Entropy of multiple bonds with restricted valence on the square lattice

Each edge of the infinite square lattice has a bond order from 0 to 3, and the four orders at a vertex must sum to 0, 1, 2, 3, 4 or 5. All such assignments have weight 1. Bound κ = lim Z^(1/N), where Z sums these weights on a rectangle of N vertices, with the outgoing edges free. The entropy per vertex is ln κ.

Bounds are rounded outwards (lower ones down, upper ones up), and the gaps between them come from the printed numbers.

Let λₙ and μₙ be the growth factors of Z per row on an open strip and on a cylinder, with rows of n vertices. Building Z column by column instead uses a matrix S that is symmetric, because the weights are mirror symmetric. Rayleigh's principle for S, with half of a strip as trial vector, gives κ^(n−m) ≥ λₙ/λₘ for even m < n, and tr Sⁿ gives κⁿ ≤ μₙ for even n (Calkin–Wilf).

Each growth factor is the top eigenvalue of a transfer matrix T, in which a row stands for the n edges that lead to the next. Rows equivalent under spatial symmetry form one class. Entry (i, j) sums the weights of all rows of class j that can follow one of class i. Rows that are forbidden, or that nothing can follow, are left out.

With no vertices a row is one free edge, so λ₀ = 4.
Strip of 1, on 0, 1, 2, 3: T = [15 13 10 6; 13 10 6 3; 10 6 3 1; 6 3 1 0] maps (54, 42, 28, 15) to (1726, 1335, 891, 478), so 1335/42 ≤ λ₁ ≤ 1726/54. Numerically, λ₁ ≈ 31.885.
Strip of 2, on 00, 01, 02, 03, 11, 12, 13, 22, 23, 33: T = [57 100 78 48 45 72 46 30 40 14; 50 84 60 35 36 53 32 20 25 8; 39 60 42 24 23 32 18 11 12 3; 24 35 24 14 12 15 8 4 3 0; 45 72 46 24 30 40 22 14 16 5; 36 53 32 15 20 25 12 8 8 2; 23 32 18 8 11 12 5 3 2 0; 30 40 22 8 14 16 6 5 4 1; 20 25 12 3 8 8 2 2 1 0; 14 16 6 0 5 4 0 1 0 0] maps (50, 40, 27, 15, 32, 23, 13, 17, 10, 6) to (14364, 11430, 7875, 4389, 9326, 6608, 3800, 4839, 2879, 1771), so 4839/17 ≤ λ₂ ≤ 1771/6. Numerically, λ₂ ≈ 288.21.
Cylinder of 2, joined both ways round, on 00, 01, 02, 03, 11, 12, 13, 22, 23, 33: T = [15 26 20 12 13 20 12 10 12 6; 13 23 16 9 10 16 9 6 9 3; 10 16 13 7 6 9 7 3 4 1; 6 9 7 6 3 4 3 1 1 0; 13 20 12 6 10 12 6 6 6 3; 10 16 9 4 6 9 4 3 4 1; 6 9 7 3 3 4 3 1 1 0; 10 12 6 2 6 6 2 3 2 1; 6 9 4 1 3 4 1 1 1 0; 6 6 2 0 3 2 0 1 0 0] maps (27, 22, 15, 8, 19, 14, 8, 11, 7, 5) to (2220, 1799, 1235, 668, 1548, 1127, 644, 906, 567, 420), so 1127/14 ≤ μ₂ ≤ 420/5. Numerically, μ₂ ≈ 81.804.

Each eigenvalue lies between a Rayleigh quotient and the largest ratio (Tv)ᵢ/vᵢ of a positive vector (Collatz–Wielandt), and what follows uses those enclosures unrounded, or the exact values. The table takes the best m, and gives the least gap so far in ln κ over the entropy, Δ ≈ 2.19 per vertex. The time at n = 5 includes finding μ₅.
n | m | κ ≥ | κ ≤ | gap/Δ | time
1 | 0 | 7.9712 | – | – | <0.01 s
2 | 0 | 8.4883 | 9.0446 | 2.9% | <0.01 s
3 | 2 | 8.9033 | – | 0.72% | <0.01 s
4 | 2 | 8.9111 | 8.9196 | 0.044% | <0.01 s
5 | 4 | 8.9172 | – | 0.012% | 0.03 s
6 | 4 | 8.91733 | 8.91748 | 0.00077% | 0.1 s
7 | 6 | 8.917416 | – | 0.00033% | 0.1 s
8 | 6 | 8.9174177 | 8.9174207 | 1.5×10⁻⁵% | 2 s
9 | 8 | 8.9174188 | – | 9.7×10⁻⁶% | 2 s

Parity matters here: λ₂/λ₁ = 9.039 exceeds κ and μ₃^(1/3) = 8.903 is below κ.

Altogether 8.9174188 ≤ κ ≤ 8.9174207, so 2.18800653 ≤ ln κ ≤ 2.18800675. With activities exp(∓0.001/2) for state 3, μ₈ gives κ ≤ 8.9168509 and κ ≤ 8.9179907. By convexity, with κ ≥ 8.9174188, its share ρ of the edges obeys 0.06368 ≤ ρ ≤ 0.06414.